The one-dimensional soft-Coulomb model of H₂

Two electrons on a continuous line repel by w(r) = 1/√(r² + 1), in atomic units. Fixed nuclei of charges 1 and 1 at x = −1.5 and 1.5 attract each with v(x) = −1/√((x + 1.5)² + 1) − 1/√((x − 1.5)² + 1). E is the lowest triplet. Nuclear repulsion is not included.

Bounds, including those on v and orbital energies, are rounded outwards (lower ones down, upper ones up). Gaps come from the printed numbers.

Cutting the line at ±11 with Neumann conditions can only lower E, and v ≥ −0.185 outside. With one or two electrons out there, their repulsion dropped and the rest bounded as below, the energy is at least −1.109 − 0.185 = −1.294 or −2 × 0.185 = −0.370. So a lower bound for |x| < 11 holds on the whole line, up to −1.294.

At the nuclei, v(1.5) = −1/√10 − 1 = −1.316. Inside the cuts, orbitals 1 to 7 have energies of at least −1.1085, −0.8555, −0.4960, −0.3325, −0.2373, −0.1828, −0.1094. Dropping w gives E ≥ −1.1085 − 0.8555 = −1.9640.

A preliminary trial state gives E ≤ −1.62. Bazley's inequality w ≥ P[P(w + c)⁻¹P]⁻¹P − c holds for any projection P and shift c > 0. If P keeps the orbital products with energy under the cutoff −1.62 + c, all others stay at or above −1.62, and a finite matrix gives the bound. For the orbitals (1,2) alone, ⟨w⟩ ≈ 0.520 − 0.158 ≈ 0.362 would become 1/2.092 − 0.15 ≈ 0.328 at c = 0.15. The cutoff −1.47 keeps (1,2) and (1,3), where 1/(w + 0.15) ≈ [[2.092, 0], [0, 2.184]]. From unrounded entries and orbital energies, H becomes [[−1.636, 0], [0, −1.297]], which gives −1.636. The best trial state's main configurations in the first eight orbitals have these uncertified weights.
orbitals | energy | in that matrix's lowest state | in the best trial state (hard-wall orbitals)
(1,2) | −1.1085 − 0.8555 = −1.9640 | 1.0000 | 0.9625
(2,3) | −0.8555 − 0.4960 = −1.3515 | left out | 0.0251
(1,4) | −1.1085 − 0.3325 = −1.4410 | left out | 0.0088
(2,5) | −0.8555 − 0.2373 = −1.0928 | left out | 0.0011
(1,6) | −1.1085 − 0.1828 = −1.2913 | left out | 0.0010
(2,7) | −0.8555 − 0.1094 = −0.9649 | left out | 0.0004
(3,4) | −0.4960 − 0.3325 = −0.8285 | left out | 0.0003
all others | – | under 0.0005 | 0.0008

Rayleigh–Ritz with walls at ±11 gives upper bounds, and gaps are relative to w's effect, 0.337.
c | cutoff | Neumann states | lower | upper | gap | time
0.15 | −1.47 | 2 | −1.636 | −1.602 | 10% | 30 ms
0.3 | −1.32 | 5 | −1.6301 | −1.6237 | 1.9% | 30 ms
0.7 | −0.92 | 13 | −1.6281 | −1.6256 | 0.74% | 40 ms
1.5 | −0.12 | 39 | −1.62749 | −1.62704 | 0.13% | 40 ms
3 | 1.38 | 98 | −1.627371 | −1.627304 | 0.020% | 50 ms
10 | 8.38 | 370 | −1.6273536 | −1.6273517 | 0.00056% | 0.18 s
So −1.6273536 ≤ E ≤ −1.6273517. Removing one electron leaves H₂⁺ in [−1.10843, −1.10842], costing 0.5189217 to 0.5189336.

Moving the two nuclei gives:
distance | nuclear repulsion | that plus E
2 | w(2) = 0.4472 | [−1.25027, −1.25026]
2.5 | w(2.5) = 0.3714 | [−1.28913, −1.28912]
3 | w(3) = 0.31622777 | [−1.3111259, −1.3111239]
3.5 | w(3.5) = 0.2747 | [−1.32350, −1.32349]
4.5 | w(4.5) = 0.2169 | [−1.33426, −1.33424]
The total falls at each step outwards.